The order of the levels of a potential that changes its power

In the continuum in three dimensions, H = −∇² + V(r) (ħ = 1, mass ½), with V(r) = 4r√(1 + r). A level's label starts with its number of radial nodes plus one. In what order do the lowest levels come, and how short a proof does each step have?

Bounds are rounded outwards (lower ones down, upper ones up), and each staircase's heights away from the curve that it bounds, sometimes with an extra margin. Gaps between levels come from the printed numbers.

At a fixed energy ε, the reduced radial function obeys w″ = Qw, with Q = ℓ(ℓ + 1)/r² + (V − ε). By Sturm's theorem its zeros count the sector's levels below ε, and raising Q can only remove zeros. So a staircase above Q can prove that one level is below ε, and a staircase below Q that the next is above. The table lists consecutive levels from a validated integration, with the running number of states, not counting spin. It then gives the uncertified kinetic energy, the gap to the next level, between the middles of their intervals and relative to the lower one's kinetic energy, a separating ε, and the fewest steps found for the two staircases, with at most 60 each and round radii.

level | E between | states | ⟨T⟩ | gap | ε | steps
1s | 7.411 and 7.412 | 1 | 2.84 | 133% | 9 | 5 + 2
1p | 11.175 and 11.176 | 4 | 4.35 | 71% | 13 | 8 + 8
2s | 14.262 and 14.263 | 5 | 5.63 | 6.8% | 14.5 | 55 + 56
1d | 14.645 and 14.646 | 10 | 5.77 | 50% | 16 | 9 + 8
2p | 17.530 and 17.531 | 13 | 6.97 | 5.8% | – | none found
1f | 17.932 and 17.933 | 20 | 7.11 | 35% | 19.2 | 9 + 10
3s | 20.419 and 20.420 | 21 | 8.18 | 3.3% | – | none found
2d | 20.685 and 20.686 | 26 | 8.27 | 4.9% | – | none found
1g | 21.088 and 21.089 | 35 | 8.42 | – | – | –

Three of these pairs of staircases are written out below. On a step of height ±k², let a be k times its length. Then y = w′/w becomes k(y + k tanh a)/(k + y tanh a) for +k², and k(y − k tan a)/(k + y tan a) for −k². w starts at zero, and the last step adds a zero if it's entered with y < −k. A wall is an infinitely high step, which starts w at zero or ends the count. Each row gives the radius where a step ends, its height (proved in interval arithmetic), a, the new y and the zeros so far. The proof itself uses unrounded a and y.

For 1p < 13, Q = 2/r² − 13 + 4r√(1 + r), and a staircase above Q must give at least one zero:
r | height | a | y | zeros
0.23 | wall | – | ∞ | 0
0.43 | 25.83 | 1.016 | 6.614 | 0
0.63 | −0.12 | 0.06928 | 2.834 | 0
1.15 | −4.74 | 1.132 | −0.4784 | 0
1.4 | −3.3 | 0.4541 | −1.567 | 0
1.75 | −0.73 | 0.2990 | −4.210 | 0
2.6 | 7.03 | 2.254 | 2.922 | 1
∞ | wall | – | – | 1

For 2s > 13, Q = 4r√(1 + r) − 13, and a staircase below Q must give at most one zero:
r | height | a | y | zeros
0.37 | −13.1 | 1.339 | 0.8536 | 0
1.1 | −11.3 | 2.454 | 4.568 | 1
1.35 | −6.7 | 0.6471 | 1.119 | 1
1.6 | −4.8 | 0.5477 | −0.1656 | 1
1.8 | −2.7 | 0.3286 | −0.7517 | 1
2.05 | −1 | 0.2500 | −1.246 | 1
2.55 | 1.3 | 0.5701 | −1.508 | 1
∞ | 6.2 | – | k ≈ 2.490 | 1

For 1d < 16, Q = 6/r² − 16 + 4r√(1 + r), and a staircase above Q must give at least one zero:
r | height | a | y | zeros
0.45 | wall | – | ∞ | 0
0.71 | 15.8 | 1.033 | 5.127 | 0
0.95 | −0.38 | 0.1479 | 2.248 | 0
1.45 | −4.04 | 1.005 | −0.3320 | 0
1.65 | −3.05 | 0.3493 | −1.040 | 0
1.9 | −1.39 | 0.2947 | −1.909 | 0
2.25 | 1.42 | 0.4171 | −3.911 | 0
3.1 | 9.74 | 2.653 | 3.409 | 1
∞ | wall | – | – | 1

For 2p > 16, Q = 2/r² − 16 + 4r√(1 + r), and a staircase below Q must give at most one zero:
r | height | a | y | zeros
0.285 | 9.91 | 0.8972 | 4.403 | 0
0.47 | −4.67 | 0.3998 | 1.875 | 0
1.5 | −8.61 | 3.022 | 2.412 | 1
1.75 | −5.63 | 0.5932 | 0.4819 | 1
2 | −3.74 | 0.4835 | −0.4717 | 1
2.3 | −1.65 | 0.3854 | −1.167 | 1
2.8 | 1.09 | 0.5220 | −1.434 | 1
∞ | 6.08 | – | k ≈ 2.466 | 1

For 1f < 19.2, Q = 12/r² − 19.2 + 4r√(1 + r), and a staircase above Q must give at least one zero:
r | height | a | y | zeros
0.55 | wall | – | ∞ | 0
0.81 | 23.21 | 1.253 | 5.674 | 0
1 | 3.45 | 0.3529 | 3.097 | 0
1.2 | −1.54 | 0.2482 | 1.705 | 0
1.75 | −3.67 | 1.054 | −0.6487 | 0
2.05 | −2.02 | 0.4264 | −1.633 | 0
2.4 | 0.59 | 0.2688 | −3.239 | 0
3.3 | 9.28 | 2.742 | 4.000 | 1
∞ | wall | – | – | 1

For 3s > 19.2, Q = 4r√(1 + r) − 19.2, and a staircase below Q must give at most two zeros:
r | height | a | y | zeros
0.31 | −19.3 | 1.362 | 0.9314 | 0
0.9 | −17.8 | 2.489 | 4.997 | 1
1.15 | −14.3 | 0.9454 | −0.08459 | 1
1.75 | −12.5 | 2.121 | 5.462 | 2
2 | −7.6 | 0.6892 | 1.212 | 2
2.2 | −5.4 | 0.4648 | 0.03714 | 2
2.35 | −3.5 | 0.2806 | −0.4992 | 2
2.6 | −2 | 0.3536 | −1.174 | 2
2.9 | 0.5 | 0.2121 | −1.572 | 2
∞ | 3.7 | – | k ≈ 1.924 | 2